4 to 21 fermions held together by a Yukawa potential in two dimensions

N identical fermions move in the two-dimensional continuum at zero total momentum, with H = Σpᵢ²/2m + Σv(rᵢⱼ) over all pairs and v(r) = −exp(−0.05r)/r. Units are ħ = m = 1. All have the same spin. Bound the bottom E of the spectrum for N = 4, 6, 9 and 21.

Bounds are rounded outwards (lower ones down, upper ones up), with each boson energy in the summary rounded up. Gaps come from the printed numbers.

Pairs. At zero total momentum H is the sum over pairs of ap² + v with a = 2/N (Hall–Post), so an even pair is above that operator's lowest even level, and an odd pair above its lowest odd one (0 if there is none). Here every pair is odd.
Stars. H is also half the sum, over each choice of a central particle, of the others moving independently around it in ap² + v with a = 1/(N − 1) (Lévy-Leblond). They must fill its levels by Pauli's rule. Let Fₙ be the sum of the lowest n states; labels such as 1p count the levels within a partial wave. A spin state with n particles then contributes [(N − n)Fₙ + nFₙ₋₁]/2.
Upper bounds come from determinants of oscillator orbitals, the lowest being exp(−r²/2s), filled in the order x, y, xx, xy, …. With Q quanta, their internal kinetic energy is (Q + (N − 1))/2s, and their potential energy is a sum of Talmi integrals Iₖ, the means of v in the densities r²ᵏ exp(−r²/2s). As v is concave in r², any tangent α + λr² lies above it, and that solvable problem bounds E from the same side (envelope theory).

N = 4. At a = 1/2 the even and odd levels are at least −1.951 and −0.176. So E ≥ 6 × (−0.176) ≥ −1.06. At a = 1/3 the lowest states are at or above −2.951 (1s), −0.287 (2s) and −0.286 (1p ×2), so E ≥ 2 F₃ = 2 × (−3.524) ≥ −7.05. The determinant has Q = 4 and ⟨H⟩ = 3.5/s + (25/4)I₁ − (5/2)I₂ + (9/4)I₃. At s = 3.84, I₀, I₁, … ≈ −0.5925, −0.2741, −0.1951, −0.1560, so ⟨H⟩ ≈ 0.911 − 1.576 and E ≤ −0.66. The tangent at r = 5.63 has α ≈ −0.2199 and λ ≈ 0.002710, so E ≤ 6α + 7√(8λ) ≤ −0.28.

N = 6. At a = 1/3 the even and odd levels are at least −2.951 and −0.286. So E ≥ 15 × (−0.286) ≥ −4.29. At a = 1/5 the lowest states are at or above −4.951 (1s), −0.508 (2s, 1p ×2) and −0.155 (3s), so E ≥ 3 F₅ = 3 × (−6.630) ≥ −19.89. The determinant has Q = 8 and ⟨H⟩ = 6.5/s + 15I₁ − 9I₂ + 9I₃. At s = 2.28, I₀, I₁, … ≈ −0.78230, −0.36838, −0.26542, −0.21420, so ⟨H⟩ ≈ 2.85 − 5.06 and E ≤ −2.21. The tangent at r = 4.61 has α ≈ −0.2782 and λ ≈ 0.004987, so E ≤ 15α + 13√(12λ) ≤ −0.99.

N = 9. At a = 2/9 the even and odd levels are at least −4.451 and −0.452. So E ≥ 36 × (−0.452) ≥ −16.3. At a = 1/8 the lowest states are at or above −7.951 (1s), −0.840 (2s, 1p ×2) and −0.273 (3s, 2p ×2, 1d ×2), so E ≥ 4.5 F₈ = 4.5 × (−11.563) ≥ −52.1. The determinant has Q = 17 and ⟨H⟩ = 12.5/s + (285/8)I₁ − 39I₂ + (459/8)I₃ − (147/4)I₄ + (75/4)I₅. At s = 1.64, I₀, I₁, … ≈ −0.9306, −0.4422, −0.3206, −0.2600, −0.2222, −0.1959, so ⟨H⟩ ≈ 7.62 − 13.67 and E ≤ −6.0. The tangent at r = 4.44 has α ≈ −0.2906 and λ ≈ 0.005591, so E ≤ 36α + 25√(18λ) ≤ −2.5.

N = 21. At a = 2/21 the even and odd levels are at least −10.46 and −1.12. So E ≥ 210 × (−1.12) ≥ −236. At a = 1/20 the lowest states are at or above −19.96 (1s), −2.18 (2s, 1p ×2), −0.76 (3s, 2p ×2, 1d ×2), −0.37 (4s, 3p ×2, 2d ×2), −0.36 (1f ×2) and −0.21 (5s, 4p ×2, 3d ×2), so E ≥ 10.5 F₂₀ = 10.5 × (−33.71) ≥ −354. The determinant has Q = 70 and ⟨H⟩ = 45/s + ⟨V⟩. At s = 0.803, ⟨H⟩ ≈ 56.0 − 102.8 and E ≤ −46. The tangent at r = 3.93 has α ≈ −0.3341 and λ ≈ 0.008098, so E ≤ 210α + 90√(42λ) ≤ −17.

Summary. The first bound puts every pair in the even level. The gap is between the best lower bound and the upper one, relative to the size of the lower bound.
N | no Pauli rule | parity | stars | upper bound | gap
4 | −11.71 | −1.06 | −7.05 | −0.66 | 38% (parity)
6 | −44.27 | −4.29 | −19.89 | −2.21 | 48% (parity)
9 | −160.3 | −16.3 | −52.1 | −6.0 | 63% (parity)
21 | −2197 | −236 | −354 | −46 | 81% (parity)
Subtracting the energy of a Gaussian state of as many bosons proves that antisymmetry costs at least −1.06 + 9.12 = 8.06 for N = 4, −4.29 + 34.59 = 30.30 for N = 6, −16.3 + 125.4 = 109.1 for N = 9 and −236 + 1721 = 1485 for N = 21.